A donor in a square quantum well in a strong magnetic field

A unit charge sits at the origin, and the electron is kept to 0 < z < 4 by hard walls, with no image forces. In effective atomic units the nonrelativistic electron has H = ½(p + A)² − 500 − 1/r, with A = 500(−y, x, 0), so B = 1000, and the lowest Landau level is at 0. In the 3D continuum, enclose E, the lowest level with L_z = −1.

Bounds, including those on constants and percentages, are rounded outwards (lower ones down, upper ones up), as are the least and greatest depths. Gaps and percentages come from the printed numbers.

Since 1/r ≤ 1/z, one-dimensional hydrogen gives E ≥ −1/2. Binding is measured from the empty well's lowest level, (1/32)π² ≈ 0.3084251.

The Landau level n costs 1000n. Let Vₙ(z) be the attraction's element between levels 0 and n. A unit charge at the origin has V₀ = √500·[(1 − 2ζ²)g + 2ζ]/2, with ζ = √500·|z| and g = √π exp(ζ²) erfc ζ. That peaks at ½√(500π) ≤ 19.9, where (Vₙ/V₀)² = 1/8, 3/64 and 25/1024 for n = 1, 2, 3, and falls as 1/|z| − 0.002/|z|³. On n ≥ 1, a computed matrix norm gives 1/r ≤ 0.73n√B, so the attraction and E use at most 0.73/√1000 + 0.30843/1000 ≤ 0.024 of those levels' cost. Completing the square on them puts E between the lowest levels of the 1D wells V₀ and
  W = V₀ + Y/0.976,  Y = Σ Vₙχₙ over all n ≥ 1.
Freezing z gives χₙ = Vₙ/(1000n), and Schur's test allows the smoothed χₙ = (1000n + ½p_z²)⁻¹Vₙ, taken on the whole line. The table's Y is summed from unrounded Vₙ.
z | axial attraction | V₀ | V₁ | V₂ | frozen Y | smoothed Y
0 | ∞ | 19.8 | 7.01 | 4.3 | 0.066 | 0.048
0.015 | 66.7 | 18.4 | 5.74 | 3.1 | 0.040 | 0.034
0.03 | 33.3 | 16.1 | 4.01 | 1.8 | 0.018 | 0.018
0.06 | 16.7 | 12.0 | 1.87 | 0.58 | 0.0037 | 0.0045
0.12 | 8.33 | 7.43 | 0.509 | 0.078 | 2.6e-4 | 3.4e-4
0.3 | 3.33 | 3.26 | 0.0477 | 0.0017 | 2.3e-6 | 2.4e-6
1.2 | 0.833 | 0.832 | 8.13e-4 | 2.1e-6 | 6.6e-10 | 6.6e-10

The nodes of u″ = −q²u, q² = 2(depth + ε), count the levels below ε. Take ε = −0.622 with the frozen W's greatest depth in each step, and ε = −0.361 with V₀'s least. Start from u(0) = 0, and carry q and u′/u unrounded.
z | greatest | q | final u′/u | least | q | final u′/u
0 to 0.12 | 19.9 | 6.21 | 6.73 | 7.41 | 3.75 | 7.76
0.12 to 0.2 | 7.44 | 3.69 | 3.61 | 4.76 | 2.97 | 4.31
0.2 to 0.28 | 4.78 | 2.88 | 2.26 | 3.47 | 2.49 | 2.82
0.28 to 0.37 | 3.49 | 2.39 | 1.44 | 2.66 | 2.14 | 1.91
0.37 to 0.46 | 2.68 | 2.03 | 0.943 | 2.14 | 1.89 | 1.35
0.46 to 0.56 | 2.16 | 1.75 | 0.577 | 1.77 | 1.68 | 0.940
0.56 to 0.67 | 1.78 | 1.52 | 0.301 | 1.48 | 1.50 | 0.627
0.67 to 0.79 | 1.49 | 1.32 | 0.0875 | 1.26 | 1.34 | 0.380
0.79 to 0.9 | 1.27 | 1.14 | −0.0552 | 1.1 | 1.22 | 0.208
0.9 to 1.1 | 1.11 | 0.988 | −0.256 | 0.907 | 1.04 | −0.0133
1.1 to 1.3 | 0.911 | 0.760 | −0.393 | 0.767 | 0.901 | −0.178
1.3 to 1.5 | 0.77 | 0.544 | −0.491 | 0.664 | 0.778 | −0.311
1.5 to 1.8 | 0.667 | 0.300 | −0.608 | 0.553 | 0.620 | −0.472
1.8 to 2.3 | 0.556 | 0.363i | −0.775 | 0.434 | 0.382 | −0.718
2.3 to 4 | 0.436 | 0.610i | −23.1 | 0.249 | 0.473i | 35.2 (after a node)
With 0 and 1 nodes, −0.622 ≤ E ≤ −0.361.

With fine steps, and χ₁ to χ_N smoothed and used in the trial f(z)(|0⟩ + Σχₙ|n⟩):
N | lower | upper | gap/binding | seconds
0 | −0.468730 | −0.468643 | 0.011% | 0.1
1 | −0.468731 | −0.468645 | 0.011% | 0.1
Relative gaps use the electron's binding energy at the best upper bound, 0.7770701. The adiabatic approximation, which keeps V₀ alone, has its level between −0.468725 and −0.468643. So the fine steps account for a gap of at most 0.011%, and that approximation misses at most 0.012% of the binding. The binding energy is overstated 1.04 times by 1/r ≤ 1/z.

The adiabatic state has ⟨V₀⟩ ≈ 1.03, ⟨z⟩ ≈ 1.4 and √⟨z²⟩ ≈ 1.53 (uncertified), and rms distance from the axis √(4/1000) ≈ 0.0632.

Varying B:
B | lower | upper
1000 | −0.468731 | −0.468645
3000 | −0.476924 | −0.476838
7000 | −0.480047 | −0.479961
15000 | −0.481562 | −0.481475
30000 | −0.482331 | −0.482244